The lowest energy per electron in the pair-hopping model on the square lattice with flux π

Spin-½ electrons move on an infinite two-dimensional lattice with sites A and B in each cell. Each cell's bonds, with the far end's cell offset in brackets, are of two types:
  α: A–B, B–A(1,0), with t = 1
  β: A–A(0,1), with t = 1; B–B(0,1), with t = −1
Each site has four bonds.

  H = Σ_bonds [−t T_ij − W P_ij] + Σ_sites U d_i,

with T_ij = Σ_σ (c†_iσ c_jσ + h.c.), n_i = n_i↑ + n_i↓, d_i = n_i↑ n_i↓ and P_ij = c†_i↑ c†_i↓ c_j↓ c_j↑ + h.c. Here W = 2 and U = 4. What is the least x = x_c for which H + xN ≥ 0 at every electron number N? Then −x_c is the infimum of the energy per electron.

Bounds are rounded outwards (lower ones down, upper ones up), and Lanczos's values of Δ up; a tiny safety margin can shift even round values. Percentages come from the printed bounds.

A lower bound on x_c. A pair of energy Δ shows that x_c ≥ −Δ/2. At wave vector k the one-electron levels solve ε² − 4 − 2 cos k₁ − 2 cos 2k₂ = 0. Apply c†_A↑ c†_A↓ + c†_B↑ c†_B↓, summed over the cells R with phase exp(ik·R) at k = (0, 0), to the empty lattice. Lanczos's recursion from this state has the diagonal elements −4, 0, 0, 0, 0 and squared couplings 16, 4, 12, 20/3. Two vectors give Δ = −2 − √(4 + 16) ≤ −6.4721, and further ones −6.6468, −6.7120 and −6.7279.
A larger basis has every configuration, up to translation, that H reaches in a few steps from a pair within one site. With 122 of them, the lowest Δ is about −6.733 at k = (0, 0), −5.292 at (0, π), −5.928 at (π/2, 0), −4.631 at (2π/3, 2π/3), −4.738 at (π, 0), −3.968 at (π, π/2) and −4.689 at (π, π). At k = (0, 0) the proved bounds are:
steps | configurations | x_c is at least
1 | 10 | 3.2360
2 | 26 | 3.3234
3 | 50 | 3.3560
4 | 82 | 3.3641
6 | 170 | 3.3673
9 | 362 | 3.3676
Going on to 626 configurations adds nothing at this precision.
One electron at k = (0, 0) has energy at most −2.8284, so x_c ≥ 2.8284, which is no better.

An upper bound. Spread the terms of one cell of H + xN over equivalent places in a cluster operator h, or in several (I, II, …). The whole is then a positive sum of symmetric copies of these, so if the empty state is lowest in each, it is an exact ground state. The table has the least x for which this was proved, with each type of term's total shared equally and with the shares optimized. In equal sharing, each of several clusters counts once for every symmetric copy that it has per cell. All sites are equivalent. Symmetries may change signs of c, so within a type a hopping on a bond of opposite t counts with a minus sign. Sites are named by position, so B10 is site B of cell (1,0).
row | sites | bonds | equal weights | optimized | excess over 3.3676 | seconds
(a) | A00 B00; A00 A01 | 1α; 1β | 5.124 | 5.124 | 52% | <0.1
(b) | A00 B00 A01 | 1α 1β | 5.251 | 4.829 | 43% | <0.1
(c) | A00 B00 A01 B01 | 2α 2β | 4.001 | 4.001 | 19% | <0.1
(d) | A00 B00 B01 A10 | 2α 1β | 6.205 | 4.673 | 39% | <0.1
(e) | A00 B00 A01 B01 A02 | 2α 3β | 4.548 | 3.937 | 17% | 0.2
(f) | B00 A01 B01 B02 A11 | 2α 2β | 6.135 | 4.562 | 35% | <0.1
(g) | A00 B00 A01 B01 A02 B02 | 3α 4β | 4.022 | 3.837 | 14% | 0.3
(h) | A00 B00 A01 B01 B02 A11 | 3α 3β | 4.976 | 3.894 | 16% | 0.4
(i) | A00 B00 A01 B01 A02 B02 A11 | 4α 4β | 4.494 | 3.779 | 12% | 0.9
(j) | B00 A01 B01 A02 B02 B03 A11 A12 | 4α 5β | 4.910 | 3.752 | 11% | 3

Row (a), with sites numbered from 1 as listed, has bonds α 12 in I and β 12 in II. At x = 5.13, take
  h on I = −2 T_12 − 4 P_12 + 4(d_1 + d_2)/2 + 5.13(n_1 + n_2)/2.
  h on II = −2 T_12 − 4 P_12 + 4(d_1 + d_2)/2 + 5.13(n_1 + n_2)/2.
With 1, 2, … electrons the lowest levels are all positive: about 0.57, 0.007, 7.70, 14.26 on I; 0.57, 0.007, 7.70, 14.26 on II. So x_c ≤ 5.13. The table's 5.124 has a separate certificate, not shown, with less rounded coefficients.

Row (b) has bonds α 12, β 13. At x = 4.83, take
  h = −2 T_12 − 2 T_13 − 4 P_12 − 4 P_13 + 2.343 d_1 + 2.828 d_2 + 2.829 d_3 + 5.658 n_1 + 2.001 n_2 + 2.001 n_3.
The levels are all positive: about 0.46, 0.002, 2.95, 6.96, 17.66, 27.32. So x_c ≤ 4.83. The table's 4.829 has a separate certificate.

Row (e) has bonds α 12 34, β 13 24 35. At x = 3.94, take
  h = −0.844 T_12 − 1.156 T_34 − 1.001 T_13 + 0.753 T_24 − 0.246 T_35 − 1.488 P_12 − 2.512 P_34 − 1.477 P_13 − 1.052 P_24 − 1.471 P_35 + 0.906 d_1 + 2.217 d_2 + 1.825 d_3 + 1.481 d_4 + 1.571 d_5 + 1.939 n_1 + 1.009 n_2 + 2.909 n_3 + 1.986 n_4 + 0.037 n_5.
The levels are all positive: about 0.002, 0.003, 0.24, 1.10, 2.11, 3.64, 7.80, 11.80, 18.06, 23.76. So x_c ≤ 3.94. The table's 3.937 has a separate certificate.

Row (g) has bonds α 12 34 56, β 13 24 35 46. At x = 3.84, take
  h = −0.883(T_12 + T_56)/2 − 1.117 T_34 − (T_13 + T_35)/2 + (T_24 + T_46)/2 − 2.209(P_12 + P_56)/2 − 1.791 P_34 − 2.04(P_13 + P_35)/2 − 1.96(P_24 + P_46)/2 + 2.873(d_1 + d_5)/2 + 2.793(d_2 + d_6)/2 + 1.207 d_3 + 1.127 d_4 + 1.555(n_1 + n_5)/2 + 1.555(n_2 + n_6)/2 + 2.285 n_3 + 2.285 n_4.
The levels are all positive: about 0.18, 0.002, 0.50, 0.72, 1.73, 2.40, 4.89, 7.35, 10.47, 13.35, 18.62, 23.36. So x_c ≤ 3.84. The table's 3.837 has a separate certificate.

Row (j) is best, and equal weights reach only 4.001. Result: 3.3676 ≤ x_c ≤ 3.752. So no larger complex can lie more than 0.3844 per electron below the best of the trial states. The upper bound comes from row (j), by a separate certificate that is not shown.